Proving the ground-state spin of an eight-site piece of the triangular lattice as a hopping varies

The sites, with one orbital each, lie on a triangular grid:

   1
 2   3   4   5
       6   7
         8

The 12 nearest-neighbour bonds are 1–2–3–4–5, 6–7–8, 1–3, 3–6, 4–6, 4–7, 5–7 and 6–8. The Hamiltonian is H = −Σ tᵢⱼhᵢⱼ + U Σ nᵢ↑nᵢ↓, where hᵢⱼ = Σσ (c†ᵢσ cⱼσ + h.c.) hops along a bond. The hopping tᵢⱼ is 0.5 on 1–2, and 1 on the other bonds, with U = 4.

Let H(λ) be this Hamiltonian with the hopping on 4–7 and 6–7 multiplied by λ. E(S) is the finite model's lowest energy with eight electrons and total spin S. Which spin is lowest at each point of 0.4 ≤ λ ≤ 1.6?

Lower bounds are rounded down, intervals where the spin is proved are rounded inwards, and those that contain a crossing outwards. Percentages come from the printed intervals.

Values on a grid prove nothing in between, but each E is a minimum of functions linear in λ, and so is concave. It therefore lies above the chord through any two lower bounds, between their points, and below the straight line ⟨H(λ)⟩ of any one trial state, whose slope is that state's hopping energy on the scaled bonds per unit λ. The lower bounds below come from verified Cholesky factorizations (the numbers of multiplets are 1764 for S = 0 and 2352 for S = 1; 42 s in all), and the lines from the lowest state at each point, rounded upwards.

λ | E(0) ≥ | line above E(0) | E(1) ≥ | line above E(1) | other spins ≥
0.4 | −4.6810 | −4.5715 − 0.2736λ | −4.6512 | −4.504 − 0.3679λ | −3.6381
0.6 | −4.7526 | −4.4862 − 0.4438λ | −4.7383 | −4.4344 − 0.5062λ | −3.7275
0.705 | −4.8042 | −4.4244 − 0.5385λ | −4.7958 | −4.3796 − 0.5901λ | −3.7937
0.8 | −4.8596 | −4.3564 − 0.6288λ | −4.8558 | −4.3152 − 0.6756λ | −3.8678
0.86 | −4.8991 | −4.3068 − 0.6886λ | −4.8981 | −4.2654 − 0.7355λ | −3.9223
0.9 | −4.9274 | −4.2706 − 0.7297λ | −4.9284 | −4.2276 − 0.7785λ | −3.9622
1 | −5.0057 | −4.1683 − 0.8373λ | −5.0121 | −4.1135 − 0.8984λ | −4.0750
1.2 | −5.1964 | −3.9075 − 1.0739λ | −5.2207 | −3.7765 − 1.2034λ | −4.3548
1.39 | −5.4236 | −3.5884 − 1.3202λ | −5.4828 | −3.3128 − 1.5611λ | −4.6786
1.6 | −5.7300 | −3.1769 − 1.5955λ | −5.8505 | −2.7719 − 1.924λ | −5.0853

The lines above E(1) from λ = 1.39 and 1.6 meet at λ ≈ 1.4905, at a height of −5.6396. The nearest rival chord, under E(0), is at −5.5702 there and clears both ends too, so S = 1 on that whole interval. Between λ = 1 and 0.9, the chord under E(0) minus the line −4.1135 − 0.8984λ above E(1) goes from 0.0062 to −0.00534, which gives S = 1 from 1 down to 0.947. The points were chosen one at a time, each near the middle of a stretch that was still open, skipping any where the two lowest E(S) nearly tie numerically at both ends. Using every interval's chords and the lines from its two ends, they decide this much:

point added | proved | share of the range left open
0.4 and 1.6 | S = 0 on (0.4, 0.44); S = 1 on (1.49, 1.6) | 88%
1 | S = 0 on (0.4, 0.49); S = 1 on (0.99, 1.02) and (1.44, 1.6) | 77%
0.8 | S = 0 on (0.4, 0.52) and (0.77, 0.82); S = 1 on (0.97, 1.02) and (1.44, 1.6) | 68%
1.2 | S = 0 on (0.4, 0.52) and (0.77, 0.82); S = 1 on (0.97, 1.38) and (1.4, 1.6) | 35%
0.6 | S = 0 on (0.4, 0.698) and (0.712, 0.823); S = 1 on (0.964, 1.385) and (1.397, 1.6) | 14%
0.9 | S = 0 on (0.4, 0.698) and (0.712, 0.837); S = 1 on (0.892, 1.385) and (1.397, 1.6) | 6.8%
0.86 | S = 0 on (0.4, 0.698) and (0.712, 0.873); S = 1 on (0.889, 1.385) and (1.397, 1.6) | 3.5%
0.705 | S = 0 on (0.4, 0.873); S = 1 on (0.889, 1.385) and (1.397, 1.6) | 2.3%
1.39 | S = 0 on (0.4, 0.873); S = 1 on (0.889, 1.6) | 1.3%

The singlet and the triplet cross somewhere in 0.873 ≤ λ ≤ 0.889. At λ = 0.9 their lines' slopes are −0.7297 and −0.7785, so raising λ favours the triplet.